Exactly solvable pieces for the spin-1 Heisenberg model on a bond-depleted pyrochlore lattice, J = (1, 1, 1)

Spins 1 sit on an infinite pyrochlore lattice with 1/6 of its bonds removed. Its 3D cell has eight sites (A1 to A4, B1 to B4), and B1(−1,0,0) is B1 shifted by (−1,0,0) cells. Each cell's 20 bonds form three symmetry classes:
class 1, J₁ = 1: A1–B1, A1–B1(−1,0,0), A2–B3, A2–B3(0,1,0), A3–B2, A3–B2(−1,0,0), A4–B4, A4–B4(0,−1,0) (making chains)
class 2, J₂ = 1: A1–A2, A1–A4(0,0,−1), A2–A3, A3–A4 (making chains)
class 3, J₃ = 1: A1–B3, A1–B4(0,−1,−1), A2–B1, A2–B2, A3–B3(0,1,0), A3–B4, A4–B1(−1,0,1), A4–B2(−1,0,0) (making chains)
H = Σ J Sᵢ·Sⱼ counts each bond once, with ħ = 1. Bound the ground-state energy per site, e.

Decimal bounds are rounded outwards (lower ones down, upper ones up). Gaps and percentages come from the printed numbers.

Let cₖ be the mean of ⟨S·S⟩ over class k. The classes have 1, 1/2 and 1 bonds per site, so e = c₁ + (1/2)c₂ + c₃. An operator inequality on a small piece, averaged over its symmetry copies, constrains c₁, c₂ and c₃ in any state. Minimizing e under such constraints gives a lower bound. A piece's sites are numbered as listed, and a sum of spins shares its letter with its quantum number.

Single bonds allow −2 ≤ c₁, c₂, c₃ ≤ 1, so e ≥ −5, with the optimum c = (−2, −2, −2).

Stars.
(a) On the four-arm star {A1, B1, B3, B1(−1,0,0), B4(0,−1,−1)}, K = S₂+S₃+S₄+S₅ and T = S₁+K give S₁·K = (1/2)T(T+1) − (1/2)K(K+1) − 1, with minimum −5 at (K, T) = (4, 3) (next −4 at (3, 2), then −3 at (2, 1)). Its bonds 1–2, 1–4 (class 1) and 1–3, 1–5 (class 3) give 2c₁ + 2c₃ ≥ −5, which the last optimum's −8 violates.
(b) On the six-arm star {A1, A2, B1, B3, A4(0,0,−1), B1(−1,0,0), B4(0,−1,−1)}, K = S₂+…+S₇ and T = S₁+K give S₁·K = (1/2)T(T+1) − (1/2)K(K+1) − 1, with minimum −7 at (K, T) = (6, 5) (next −6 at (5, 4), then −5 at (4, 3)). Its bonds 1–3, 1–6 (class 1), 1–2, 1–5 (class 2) and 1–4, 1–7 (class 3) give 2c₁ + 2c₂ + 2c₃ ≥ −7, which the last optimum's −12 violates.
By (a) and (b), e = (1/4)(2c₁ + 2c₃) + (1/4)(2c₁ + 2c₂ + 2c₃) ≥ −5/4 − 7/4 = −3, now at c = (−1, −1, −3/2).

Simplices.
(c) On the triangle {A1, A2, B3}, T = S₁+S₂+S₃ gives S₁·S₂ + S₁·S₃ + S₂·S₃ = (1/2)T(T+1) − 3, with minimum −3 at T = 0 (next −2 at 1, then 0 at 2). Its bonds 2–3 (class 1), 1–2 (class 2) and 1–3 (class 3) give c₁ + c₂ + c₃ ≥ −3, which the last optimum's −7/2 violates.
By (a) and (c), e = (1/4)(2c₁ + 2c₃) + (1/2)(c₁ + c₂ + c₃) ≥ −5/4 − 3/2 = −11/4, now at c = (−1, −1/2, −3/2).

Complete multipartite pieces.
(d) On the square {A1, A2, B1, B3} (opposite corners first), K = S₁+S₂, L = S₃+S₄ and T = K+L give K·L = (1/2)T(T+1) − (1/2)L(L+1) − (1/2)K(K+1), with minimum −6 at (K, L, T) = (2, 2, 0) (next −5 at (2, 2, 1)). Its bonds 1–3, 2–4 (class 1) and 1–4, 2–3 (class 3) give 2c₁ + 2c₃ ≥ −6, which the last optimum's −5 satisfies.
They gain nothing, as c = (−1, −1/2, −3/2) still satisfies the one inequality kept for these pieces.

Pieces with weighted inner bonds.
(e) On the bow tie {B1, A1, A2, A1(1,0,0), A4(1,0,−1)}, K = S₂+S₃, L = S₄+S₅, M = K+L and T = S₁+M give 2S₁·M + S₄·S₅ + S₂·S₃ = T(T+1) − M(M+1) + (1/2)L(L+1) + (1/2)K(K+1) − 6, with minimum −8 at (K, L, M, T) = (1, 1, 2, 1), (1, 2, 3, 2) and (2, 2, 4, 3) (next −7 at (0, 1, 1, 0) and (0, 2, 2, 1)), up to swapping like groups of sites. Its bonds 1–2, 1–4 (class 1), 2–3, 4–5 (class 2) and 1–3, 1–5 (class 3), counted with their weights, give 4c₁ + 2c₂ + 4c₃ ≥ −8, which the last optimum's −11 violates.
By (e), e = (1/4)(4c₁ + 2c₂ + 4c₃) ≥ −2, now at c = (−1/2, 0, −3/2).

Trial states give upper bounds.
Put B1, B2, B3 and B4 down and A1, A2, A3 and A4 up in every cell. Then 8 of 8, 0 of 4 and 8 of 8 bonds are antiparallel, so c = (−1, 1, −1) and e ≤ −3/2 = −1.5.
On each antiparallel bond, with i up and j down, now apply exp(−2iθ SˣᵢSʸⱼ), and write s = sin θ, u = cos θ. These gates commute, and a partner of spin S shortens a site's mean spin by u^(2S). Summing 2S over a site's partners gives m = 8. With g = uᵐ⁻¹, a gated bond's ⟨S·S⟩ is multiplied by gᵢgⱼ + s(gᵢ + gⱼ), and any other's by u^(2S) for each partner that its ends don't share:
  c₁ = −u¹⁴ − 2su⁷
  c₂ = u⁸
  c₃ = −u¹⁴ − 2su⁷
At s = 0.15, c ≈ (−1.12977, 0.91299, −1.12977) and e ≤ −1.8030.

Each row keeps the pieces above it, except in the last column. Gaps run from the exact fractions above to the −1.8030 of the gated state, relative to its magnitude.
pieces added | inequalities kept for these pieces (the strongest for each left side) | e ≥ | gap | e ≥ from these and single bonds
single bonds | 6 | −5.0000 | 177% | −5.0000
stars | 16 | −3.0000 | 66% | −3.0000
simplices | 1 | −2.7500 | 53% | −3.5000
complete multipartite pieces | 1 | −2.7500 | 53% | −4.0000
pieces with weighted inner bonds | 72 | −2.0000 | 11% | −2.0000
The last column also rests on:
  for simplices, e = (1/2)c₁ + (1/2)c₃ + (1/2)(c₁ + c₂ + c₃) ≥ −1 − 1 − 3/2 = −7/2
  for complete multipartite pieces, e = (1/2)c₂ + (1/2)(2c₁ + 2c₃) ≥ −1 − 3 = −4
Of the inequalities kept in all rows together, 85 aren't printed above, as no bound in the table needs them.

So −2.0000 ≤ e ≤ −1.8030.

Varying J₂ alone also uses:
  4c₁ + 4c₂ + 2c₃ ≥ −8, from weights 2 (1–2, 1–3, 1–4, 1–5) and 1 (2–3, 4–5) on the bow tie {A1, A2, B1, A4(0,0,−1), B1(−1,0,0)}
  2c₁ + 4c₂ + 4c₃ ≥ −8, from weights 2 (1–2, 1–3, 1–4, 1–5) and 1 (2–3, 4–5) on the bow tie {A1, A2, B3, A4(0,0,−1), B4(0,−1,−1)}
  6c₁ + 4c₂ + 6c₃ ≥ −12, from weights 2 (1–2, 1–3, 1–4, 1–5, 1–6, 1–7) and 1 (2–3, 2–4, 5–6, 5–7) on the 7-site piece {A1, A2, B1, B3, A4(0,0,−1), B1(−1,0,0), B4(0,−1,−1)}
The bound is then a broken line:
J₂ | optimal c | e ≥
0 to 1 | (−1, 1, −3/2) | −5/2 + (1/2)J₂
1 to 4/3 | (−1/2, 0, −3/2) | −2
4/3 to 2 | (−2/3, −1, −2/3) | −4/3 − (1/2)J₂